A band-filling lower bound for the Kondo lattice model on the triangular lattice at n = 1

Spin-½ electrons move on an infinite two-dimensional lattice. Each site i also has a localized spin ½, labelled i′. The bond vectors, in the lattice basis, are (1,0), (0,1), (1,1). Each site has six bonds.

  H = −Σ_bonds t T_ij + Σ_sites J_K S_i·S_i′,

with T_ij = Σ_σ (c†_iσ c_jσ + h.c.), n_i = n_i↑ + n_i↓ and S_i the spin at i. Here t = 1 and J_K = 4. There is n = 1 electron per site, and e is the ground-state energy per site. How well does Pauli's principle for composite fermions bound e?

Bounds are rounded outwards (lower ones down, upper ones up). Gaps and percentages come from the printed numbers.

All sites are equivalent, so a ground state averaged over lattice symmetries and spin rotations has ⟨n_iσ⟩ = 1/2. Let F_i = (S_i′·σ)c_i, with σ the Pauli matrices, and y = S_i·S_i′. Summed over spin, c†F = 2y and F†F = (3/4)n_i − 2y. The mean anticommutators are 1 for c and 3/4 − 2⟨y⟩ for F, with no cross term, and ⟨y⟩ ≥ −3/4 makes the latter at most 9/4. For any μ and λ, H − (μ − 3λ/4)N is a quadratic form in (c, F), and each level ε of the hopping matrix gives it the block [[ε − μ, 1 + λ/2], [1 + λ/2, λ]]. Since 0 ≤ A†A ≤ {A, A†} for any sum A of these operators, the matching block of occupations lies between 0 and diag(1, 9/4). Its least energy f is the sum of the negative eigenvalues of that diagonal matrix times the form's block. They solve E² − τE + D = 0, with τ the product's trace and D its determinant. With both spins,
  e ≥ μ − 0.75λ + 2 avg f(ε),
where avg is the mean over the levels.

The band is ε = −2 cos k₁ − 2 cos k₂ − 2 cos(k₁ + k₂). Let w sum the products of t over the walks of j steps from the origin to each site. By j:
    1: 1 on (−1,−1), (−1,0), (0,−1), (0,1), (1,0), (1,1). Σw² = 6.
    2: 6 on (0,0); 2 on (−2,−1), (−1,−2), (−1,−1), (−1,0), (−1,1), (0,−1), (0,1), (1,−1), (1,0), (1,1), (1,2), (2,1); 1 on (−2,−2), (−2,0), (0,−2), (0,2), (2,0), (2,2). Σw² = 90.
    3: 15 on 6 sites; 12 on (0,0); 6 on 12 sites; 3 on 12 sites; 1 on 6 sites. Σw² = 2040.
    4: 90 on (0,0); 60 on 6 sites; 48 on 6 sites; 34 on 6 sites; 16 on 12 sites; 12 on 6 sites; 6 on 6 sites; 4 on 12 sites; 1 on 6 sites. Σw² = 54810.
    5: 360 on (0,0); 340 on 6 sites; 220 on 6 sites; 200 on 6 sites; 120 on 12 sites; 75 on 6 sites; 40 on 6 sites; 35 on 12 sites; 20 on 6 sites; 10 on 12 sites; 5 on 12 sites; 1 on 6 sites. Σw² = 1588356.
    6: 2040 on (0,0); 1680 on 6 sites; 1320 on 6 sites; 1095 on 6 sites; 690 on 12 sites; 530 on 6 sites; 330 on 6 sites; 270 on 12 sites; 156 on 6 sites; 90 on 12 sites; 66 on 12 sites; 30 on 6 sites; 20 on 6 sites; 15 on 12 sites; 6 on 12 sites; 1 on 6 sites. Σw² = 47977776.
The moment M_j = avg ε^j is (−1)^j w at the start, and M_2j = Σw². These and longer walks give M_1 = 0, M_2 = 6, M_3 = −12, M_4 = 90, M_5 = −360, M_6 = 2040, M_7 = −10080 and M_8 = 54810.

A site's |t| add up to 6, so x = ε/6 lies in [−1, 1], and any polynomial p(x) ≤ f there gives a bound. It suffices that p ≤ 0, p ≤ τ and p² − τp + D ≥ 0, which exact root isolation confirms. The mean of x^j is M_j/6^j.
  μ = −0.7, λ = 0.3: τ = ε + 1.375, D = 0.675ε − 2.503125, p = −2.126x² + 2.982x − 1.074, and −0.925 + 2(−1.074 − 2.126 × 1/6) gives e ≥ −3.7817.
  μ = −0.6, λ = 0.4: τ = ε + 1.5, D = 0.9ε − 2.7, p = 0.201x⁴ − 0.523x³ − 2.259x² + 3.275x − 1.069, and −0.9 + 2(−1.069 − 2.259 × 1/6 − 0.523 × (−1/18) + 0.201 × 5/72) gives e ≥ −3.7050.
  μ = −0.6, λ = 0.4: τ = ε + 1.5, D = 0.9ε − 2.7, p = −0.96x⁶ − 0.89x⁵ + 0.71x⁴ − 0.086x³ − 2.336x² + 3.238x − 1.062, and −0.9 + 2(−1.062 − 2.336 × 1/6 − 0.086 × (−1/18) + 0.71 × 5/72 − 0.89 × (−5/108) − 0.96 × 85/1944) gives e ≥ −3.6961.
For the last, with each entry rounded from its exact value:
ε | τ | D | roots | f | p
−6 | −4.500 | −8.100 | −5.878, 1.378 | −5.878 | −5.910
−4.5 | −3.000 | −6.750 | −4.500, 1.500 | −4.500 | −4.503
−3 | −1.500 | −5.400 | −3.192, 1.692 | −3.192 | −3.197
−1.5 | 0 | −4.050 | −2.012, 2.012 | −2.012 | −2.013
0 | 1.500 | −2.700 | −1.056, 2.556 | −1.056 | −1.062
1.5 | 3.000 | −1.350 | −0.397, 3.397 | −0.397 | −0.398
3 | 4.500 | 0 | 0, 4.500 | 0 | −0.036
4.5 | 6.000 | 1.350 | 0.234, 5.766 | 0 | −0.141
6 | 7.500 | 2.700 | 0.379, 7.121 | 0 | −1.386

Upper bounds come from trial states. Uncorrelated sites, filled at random so as to minimize just the on-site terms, have energy −3. A Fermi sea among frozen local spins (hardly any net spin) gives e ≤ −2.2023. Separate strips holding 11/15 of the bonds, in matrix-product states of bond dimension 120, give e ≤ −3.3597. A gap is the distance from a lower bound to −3.3597, relative to the energy −3 + 3.3597 = 0.3597 gained over the uncorrelated sites.

Higher degrees use longer walks:
highest degree allowed | μ | λ | lower bound | gap | seconds
2 | −0.7 | 0.3 | −3.7817 | 117% | 0.1
4 | −0.6 | 0.4 | −3.7050 | 96% | 0.1
6 | −0.6 | 0.4 | −3.6961 | 94% | 0.1
8 | −0.63 | 0.44 | −3.6856 | 91% | 0.3
12 | −0.62 | 0.45 | −3.6826 | 90% | 0.5
16 | −0.62 | 0.44 | −3.6821 | 90% | 0.8
24 | −0.62 | 0.44 | −3.6820 | 90% | 3

Bounding the two parts of H separately gives −1.9912 for the free band (at degree 24) and −3 for the on-site term, or −4.9912 together, a gap of 454%. The table's last row closes 80% of that. With λ = 0, which leaves out the identity for F†F, degree 24 gives −3.7771 in place of −3.6820.

Anderson's bound instead spreads one cell of H − μN over equivalent terms of an operator h on the sites 00 01 10 11, numbered from 1, and takes its lowest level over all particle numbers. Sites are named by position, so 10 is the site at (1,0). The best weights, at μ = 0.1, round to
  h = −2.07(T_12 + T_13 + T_24 + T_34)/4 − 0.93 T_14 + 3.94(S_1·S_1′ + S_4·S_4′)/2 + 0.06(S_2·S_2′ + S_3·S_3′)/2 − 0.1(n_1 + n_4)/2.
With 0, 1, 2, … electrons the lowest levels are about 0.00, −2.59, −4.080, −4.099, −4.106, −4.083, −3.88, −2.34, −0.20. The proved minimum gives e ≥ −4.1060 + 0.1 = −4.0060.
Below, n varies, and new upper bounds are from mean-field states.
n | separate parts | degree 24 | cluster | upper bound
1/4 | −1.9399 | −1.5955 | −1.9788 | −1.2477
1/2 | −3.3400 | −2.5902 | −3.2705 | −1.9517
3/4 | −4.3216 | −3.2456 | −3.8585 | −2.2669
1 | −4.9912 | −3.6820 | −4.0060 | −3.3597
The cluster never beats the degree-24 bound here.

Result: −3.6820 ≤ e ≤ −3.3597, a gap of 90%. The lower bound comes from band filling at degree 24, by a separate certificate that is not shown.